The one-dimensional soft-Coulomb model of N³⁺

Four electrons on a continuous line repel by w(r) = 1/√(r² + 1), in atomic units. A nucleus of charge 7 attracts each with v(x) = −7/√(x² + 1). E is the lowest singlet, and E′ the lowest triplet.

Bounds, including those on v, orbital energies and Onsager's cost, are rounded outwards (lower ones down, upper ones up). Gaps and the percentage recovered come from the printed numbers.

Cutting the line at ±9 with Neumann conditions can only lower E, and v ≥ −0.774 outside. With one, two, three or four electrons out there, their repulsion dropped and the rest bounded as below, the energy is at least −13.723 − 0.774 = −14.497, −10.952 − 2 × 0.774 = −12.500, −5.900 − 3 × 0.774 = −8.222 or −4 × 0.774 = −3.096. So a lower bound for |x| < 9 holds on the whole line, up to −14.497.

At the nucleus, v(0) = −7. Inside the cuts, orbitals 1 to 6 have energies of at least −5.900, −4.107, −2.963, −2.210, −1.700, −1.342. Dropping w gives E ≥ −2 × 5.900 − 2 × 4.107 = −20.014.

Onsager: w is positive definite, so the four electrons with countercharge 3.1 at 0 have energy ≥ 0, self-terms included. In place of their repulsion, v becomes −3.9/√(x² + 1), at a cost of ½(4 + 3.1²)w(0) ≤ 6.805. The new levels inside the cuts give E ≥ −2 × 3.122 − 2 × 1.935 − 6.805 = −16.919, recovering 74% of w's effect (about 4.17).

A preliminary trial state gives E ≤ −15.84. Bazley's inequality w ≥ P[P(w + c)⁻¹P]⁻¹P − c holds for any projection P and shift c > 0. If P keeps the orbital products with energy under the cutoff −15.84 + 6c, all others stay at or above −15.84, and a finite matrix gives the bound. Projected singly, the pairs in the orbitals (1,1,2,2), even or odd under exchange, would trade means for harmonic means:
pair | number | ⟨w⟩ | 1/⟨1/(w + 0.2)⟩ − 0.2
(1,1) even | 1 | 0.853 | 0.830
(1,2) odd | 3 | 0.726 − 0.083 ≈ 0.643 | 0.614
(1,2) even | 1 | 0.726 + 0.083 ≈ 0.809 | 0.775
(2,2) even | 1 | 0.685 | 0.620
First order is about −20.014 + 0.853 + 3 × 0.643 + 0.809 + 0.685 ≈ −15.738. The cutoff −14.64 keeps 45 singlets and gives −15.864. The best trial state's main configurations in the first eight orbitals have these uncertified weights.
orbitals | energy | in that matrix's lowest state | in the best trial state
(1,1,2,2) | −2 × 5.900 − 2 × 4.107 = −20.014 | 0.9410 | 0.9382
(1,1,2,4) | −2 × 5.900 − 4.107 − 2.210 = −18.117 | 0.0442 | 0.0459
(1,2,2,3) | −5.900 − 2 × 4.107 − 2.963 = −17.077 | 0.0086 | 0.0093
(1,1,3,3) | −2 × 5.900 − 2 × 2.963 = −17.726 | 0.0047 | 0.0048
(1,1,2,6) | −2 × 5.900 − 4.107 − 1.342 = −17.249 | 0.0008 | 0.0009
(1,2,2,5) | −5.900 − 2 × 4.107 − 1.700 = −15.814 | 0.0002 | 0.0002
all others | – | 0.0005 | 0.0007

Rayleigh–Ritz with walls at ±9 gives upper bounds, and gaps are relative to w's effect, 4.17.
c | cutoff | Neumann states | lower | upper | gap | time
0.2 | −14.64 | 45 | −15.864 | −15.846 | 0.43% | 0.16 s
0.5 | −12.84 | 134 | −15.8518 | −15.8465 | 0.13% | 0.29 s
1 | −9.84 | 573 | −15.8481 | −15.8469 | 0.029% | 1.0 s
With fewer states, Neumann cuts at ±1 give −16.914 inside but only −21.556 outside, and walls there give −8.311. Neumann cuts at ±3 give −15.885 inside but only −15.949 outside, and walls there give −15.811. Altogether −15.8481 ≤ E ≤ −15.8469.

The same method encloses the other state.
state | bound without w (inside the cuts) | main orbitals and weight | lower | upper | minus E
lowest triplet | −18.870 | (1,1,2,3), 89% | −15.1430 | −15.1417 | [0.7039, 0.7064]

Heavier nuclei give:
nuclear charge | E | E′ − E
8 | [−19.0551, −19.0536] | [0.8709, 0.8738]
9 | [−22.3180, −22.3163] | [1.0290, 1.0323]
11 | [−28.97131, −28.97069] | [1.32504, 1.32628]